Order of two Bloch levels at k = (1, 0, 0) in a base-centred orthorhombic lattice with space group C222₁

A particle in the infinite continuum has H = −∇² + V, with

V = −2 C₁ + 2 C₂ + 2 C₃
C₁ = cos x cos y
C₂ = cos x sin y sin z
C₃ = sin x cos y cos z

The coordinates are the phases bᵢ·r of the conventional cell's reciprocal basis, so ∇² = ∂x² + 1.5∂y² + 0.5∂z², with energies in units of ħ²b₁²/2m. Reciprocal vectors G = (h, j, l) have integer entries with h + j even, and |G|² = h² + 1.5j² + 0.5l².

At Bloch vector k = (1, 0, 0), sector A is even under (x, y, z) → (−x, −y, z + π) and (−x, y, −z + π). Sector B is odd under (−x, −y, z + π) and (−x, y, −z + π). Bound their lowest levels, E_A and E_B, and Δ = E_B − E_A.

Bounds are rounded outwards (lower ones down, upper ones up). Percentages and bounds on Δ come from the printed numbers.

Term by term V ≥ −(2×1 + 2×1 + 2×1) = −6, and subdividing the cell proves V ≥ v = −2.83.

Sector A has symmetrized waves of kinetic energy 1, 1.5, 1.5, …, of which ten are needed.

function | kinetic energy t | mean square
f₁ = cos x | 1 | 1/2
f₂ = sin x cos z | 1.5 | 1/4
f₃ = cos y | 1.5 | 1/2
f₄ = sin y sin z | 2 | 1/4
f₅ = cos 2x cos y | 5.5 | 1/4
f₆ = cos 2x sin y sin z | 6 | 1/8
f₇ = sin 2x cos y cos z | 6 | 1/8
f₈ = cos x cos 2y | 7 | 1/4
f₉ = cos x sin 2y sin z | 7.5 | 1/8
f₁₀ = sin x cos 2y cos z | 7.5 | 1/8

C₁f₁ = (1/2) f₃ + (1/2) f₅
C₂f₁ = (1/2) f₄ + (1/2) f₆
C₃f₁ = (1/2) f₇
Vf₁ = −f₃ + f₄ − f₅ + f₆ + f₇
C₁f₃ = (1/2) f₁ + (1/2) f₈
C₂f₃ = (1/2) f₉
C₃f₃ = (1/2) f₂ + (1/2) f₁₀
Vf₃ = −f₁ + f₂ − f₈ + f₉ + f₁₀

So f₁ has energy θ = 1, and squared couplings (after normalization) w₃ = 1² = 1, w₄ = 1²/2 = 0.5, w₅ = 1²/2 = 0.5, w₆ = 1²/4 = 0.25 and w₇ = 1²/4 = 0.25. Orthogonal to f₁ and f₃, H ≥ t + v ≥ 1.5 − 2.83 = −1.33. So E = −1.56 is a lower bound if the Schur complement of H − E on f₁ and f₃ is nonnegative. Each other function lowers that by at most the product of its couplings over t + v − E, which leaves 1/2 × [[a, b], [b, c]], with
a = 2.56 − 0.5/0.73 − 0.5/4.23 − 0.5/4.73 ≥ 1.651
c = 3.06 − 0.5/0.23 − 0.5/5.73 − 0.5/6.23 ≥ 0.718
b = −1
As a > 0 and ac ≥ b², E_A ≥ −1.56. From above, f₁ + u f₃ has energy (1 − 2 u + 1.5 u²)/(1 + u²), and u = 0.78 gives E_A ≤ 0.22.

Sector B starts at t = 1, 1.5, 2, …, of which eleven are needed.

function | t | mean square
g₁ = sin x | 1 | 1/2
g₂ = cos x cos z | 1.5 | 1/4
g₃ = cos y cos z | 2 | 1/4
g₄ = sin x cos 2z | 3 | 1/4
g₅ = sin 2x cos y | 5.5 | 1/4
g₆ = cos 2x cos y cos z | 6 | 1/8
g₇ = sin 2x sin y sin z | 6 | 1/8
g₈ = sin x cos 2y | 7 | 1/4
g₉ = cos x cos 2y cos z | 7.5 | 1/8
g₁₀ = cos x sin 2y sin 2z | 9 | 1/8
g₁₁ = sin x cos 2y cos 2z | 9 | 1/8

C₁g₁ = (1/2) g₅
C₂g₁ = (1/2) g₇
C₃g₁ = (1/2) g₃ − (1/2) g₆
Vg₁ = g₃ − g₅ − g₆ + g₇
C₁g₃ = (1/2) g₂ + (1/2) g₉
C₂g₃ = (1/4) g₁₀
C₃g₃ = (1/4) g₁ + (1/4) g₄ + (1/4) g₈ + (1/4) g₁₁
Vg₃ = 0.5 g₁ − g₂ + 0.5 g₄ + 0.5 g₈ − g₉ + 0.5 g₁₀ + 0.5 g₁₁

Here θ = 1, and w₃ = 1²/2 = 0.5, w₅ = 1²/2 = 0.5, w₆ = 1²/4 = 0.25 and w₇ = 1²/4 = 0.25. Keeping g₁ and g₃, with E = −1.65 below 1.5 − 2.83:
a = 2.65 − 0.5/4.32 − 0.5/4.82 ≥ 2.43
c = 1.825 − 0.5/0.32 − 0.125/1.82 − 0.125/5.82 − 0.25/6.32 − 0.125/7.82 ≥ 0.116
b = 0.5
As a > 0 and ac ≥ b², E_B ≥ −1.65. From above, g₁ + u g₃ has energy (1 + u + u²)/(1 + 0.5 u²), and u = −0.73 gives E_B ≤ 0.64.

So far −1.87 ≤ Δ ≤ 2.2, which leaves the order open. Now let P project on a sector's n functions of least kinetic energy, listed above or not. Ritz's upper bound ignores the rest. Schur's lower bound keeps the couplings to them, but lowers V to −2.83 among them. Aronszajn's lowers W = V + 2.83 ≥ 0 to WP(PWP)⁻¹PW, and also bounds the second level, which Temple's inequality needs.

sector | n | Ritz (upper) | Schur | Aronszajn | Temple | (upper − best lower)/splitting | time
A | 1 | 1.00 | −1.81 | −1.40 | no bound | 683% | 14 ms
A | 3 | 0.08 | −1.17 | −0.97 | no bound | 299% | 7 ms
A | 8 | −0.08 | −0.31 | −0.28 | −1.09 | 57% | 13 ms
A | 20 | −0.2266 | −0.2306 | −0.2302 | −0.2621 | 1.0% | 13 ms
A | 45 | −0.22936 | −0.22972 | −0.22971 | −0.23463 | 0.10% | 15 ms
A | 104 | −0.22966484 | −0.22966563 | −0.22966562 | −0.22968675 | 0.00022% | 39 ms
B | 1 | 1.00 | −1.34 | −1.34 | no bound | 666% | 4 ms
B | 3 | 0.36 | −0.24 | −0.12 | no bound | 137% | 4 ms
B | 7 | 0.21 | 0.07 | 0.08 | −0.80 | 37% | 4 ms
B | 19 | 0.1246 | 0.1207 | 0.1210 | 0.0796 | 1.0% | 6 ms
B | 43 | 0.12185 | 0.12157 | 0.12158 | 0.11661 | 0.077% | 9 ms
B | 102 | 0.12161279 | 0.12161218 | 0.12161219 | 0.12159079 | 0.00017% | 21 ms

Hence 0.35127703 ≤ Δ ≤ 0.35127841, and A is lower. Among all the levels at this k (uncertified), E_A is band 1 and E_B is band 2.

First-order perturbation theory gives Δ = 0, missing the splitting. Second order gives 1 − 1/0.5 − 0.5/1 − 0.5/4.5 − 0.5/5 ≈ −1.711 for A, which is provably too low, by about 422% of |Δ|. For B it gives 1 − 0.5/1 − 0.5/4.5 − 0.5/5 ≈ 0.289, which is provably too high, by about 48% of |Δ|.

Against E_B ≈ 0.1216, at n = 7 the Ritz value, 0.2093, is 0.0877 too high and the Schur bound, 0.0709, is 0.0507 too low. The omitted part of the state has mean kinetic energy 7.5 and mean potential −0.4 (uncertified), where the bound assumes −2.83. Giving every omitted function the least of their kinetic energies, 6, makes the Schur bound 0.0077, which multiplies its error by 2.2. Using the floor −6 instead makes the Schur bound −0.5255, which multiplies its error by 13.